Sums of squares for a spin-½ chain with XXZ, XZ and X terms

Each site n ∈ ℤ has a spin ½, with Pauli matrices Xₙ, Yₙ, Zₙ, and

H = Σₙ [XₙXₙ₊₁Zₙ₊₂ + 0.25 XₙZₙ₊₁ − Xₙ].

Bound the ground-state energy per site, e, by writing H as a constant plus squares.

Bounds are rounded outwards (lower ones down, upper ones up), but values after ≈ are rounded to the nearest. Gaps come from the printed numbers.

Term by term, e ≥ −2.25. Anticommuting terms do better, with a term shared among its translates where that helps: (X₁X₂Z₃ − X₃)² = 2 and (0.125X₁Z₂ + 0.125X₂Z₃)² = 0.03125, so e ≥ −√2 − √0.03125 ≥ −1.591.

A square A†A has a nonnegative mean, and a Pauli string's lies in [−1, 1]. Write ≃ for equality once summed over translates.
A = 10 − 7X₃ + 3X₂Z₃ + 4X₁X₂Z₃ + 2X₃X₄Z₅ has A†A = 178 + 24X₁ − 140X₃ + 60X₂Z₃ − 28X₄Z₅ + 80X₁X₂Z₃ + 40X₃X₄Z₅ ≃ 178 − 116X₁ + 32X₁Z₂ + 120X₁X₂Z₃.
The summand of H is then ≃ (1/120) A†A − 89/60 − (1/30) X₁ − (1/60) X₁Z₂, so e ≥ −89/60 − 1/30 − 1/60 = −23/15 ≈ −1.5333.

A better choice:
B = 12 − 7X₃ + 2Z₃ − 3iY₄ + 4X₃Z₄ + 5X₁X₂Z₃ + 2X₃X₄Z₅ has B†B = 251 − 168X₃ + 48Z₃ − 56Z₄ + 20X₁X₂ − 24X₃X₄ + 96X₃Z₄ − 28X₄Z₅ + 120X₁X₂Z₃ + 48X₃X₄Z₅ + 12X₃Z₄Z₅ ≃ 251 − 168X₁ − 8Z₁ − 4X₁X₂ + 68X₁Z₂ + 168X₁X₂Z₃ + 12X₁Z₂Z₃.
C = 10 + 2iY₂ − 7X₃ + Z₃ + iY₄ + 5X₁X₂Z₃ + 2X₃X₄Z₅ has C†C = 184 − 140X₃ + 20Z₃ + 10X₁X₂ − 28X₄Z₅ + 4Y₂Y₄ + 100X₁X₂Z₃ − 20X₁Z₂Z₃ + 40X₃X₄Z₅ − 4X₃Z₄Z₅ ≃ 184 − 140X₁ + 20Z₁ + 10X₁X₂ − 28X₁Z₂ + 4Y₁Y₃ + 140X₁X₂Z₃ − 24X₁Z₂Z₃.
The summand of H is then ≃ 0.00443 B†B + 0.00183 C†C − 1.44865 + 0.00044 X₁ − 0.00116 Z₁ − 0.00058 X₁X₂ − 0.00732 Y₁Y₃ − 0.00044 X₁X₂Z₃ − 0.00924 X₁Z₂Z₃, so e ≥ −1.46783, after subtracting the sizes of the leftover strings.

Matrix-product states of bond dimension χ give e ≤ −1.3953 (χ = 2), −1.40461 (χ = 4) and −1.40466 (χ = 8 to 32). From its unrounded means, the best has ⟨B†B⟩ = 5.49 and ⟨C†C⟩ = 11.4. With their weights these contribute 0.0243 + 0.0209 = 0.0452 to its excess of about 0.0632 over −1.46783, and the leftover strings the rest. The best product state found has −1.35270, which puts the correlation energy at about 0.05196. Gaps to −1.40466 below are fractions of that.

A semidefinite program finds the best squares built from all strings, of limited length, in a window of sites, with leftover terms of H bounded by their size:

most factors | most sites spanned | window | strings | e ≥ | gap | time
1 | 1 | 4 | 13 | −2.030 | 12× | 0.02 s
1 | 1 | 12 | 37 | −2.030 | 12× | 0.04 s
2 | 2 | 4 | 40 | −1.442 | 72% | 0.04 s
2 | 2 | 10 | 112 | −1.416 | 22% | 0.3 s
2 | 3 | 6 | 100 | −1.4066 | 3.7% | 0.2 s
3 | 3 | 4 | 112 | −1.441 | 70% | 0.1 s
3 | 3 | 6 | 208 | −1.4060 | 2.6% | 2 s
2 | 3 | 10 | 184 | −1.40533 | 1.3% | 2 s

So −1.40533 ≤ e ≤ −1.40466. The lower bound comes from the row (2, 3, 10), by a separate certificate that is not printed. The row (2, 3, 6) falls from −1.4066 to −1.4078 when the squares may not use XₙZₙ₊₁ anywhere, −1.4077 without XₙYₙ₊₂, −1.4073 without XₙYₙ₊₁, −1.4073 without XₙZₙ₊₂, −1.4072 without Xₙ, −1.4068 without Zₙ, −1.4068 without Yₙ and −1.4067 without XₙXₙ₊₁. Other strings, which it uses no more than these, were not tested.

uncertified mean | best row's optimum | trial state
XₙXₙ₊₁Zₙ₊₂ | −0.442 | −0.439
XₙZₙ₊₁ | −0.452 | −0.452
Xₙ | 0.850 | 0.852
Zₙ | −0.445 | −0.446
XₙXₙ₊₁ | 0.702 | 0.706
YₙYₙ₊₂ | 0.112 | 0.110
XₙZₙ₊₁Zₙ₊₂ | 0.122 | 0.124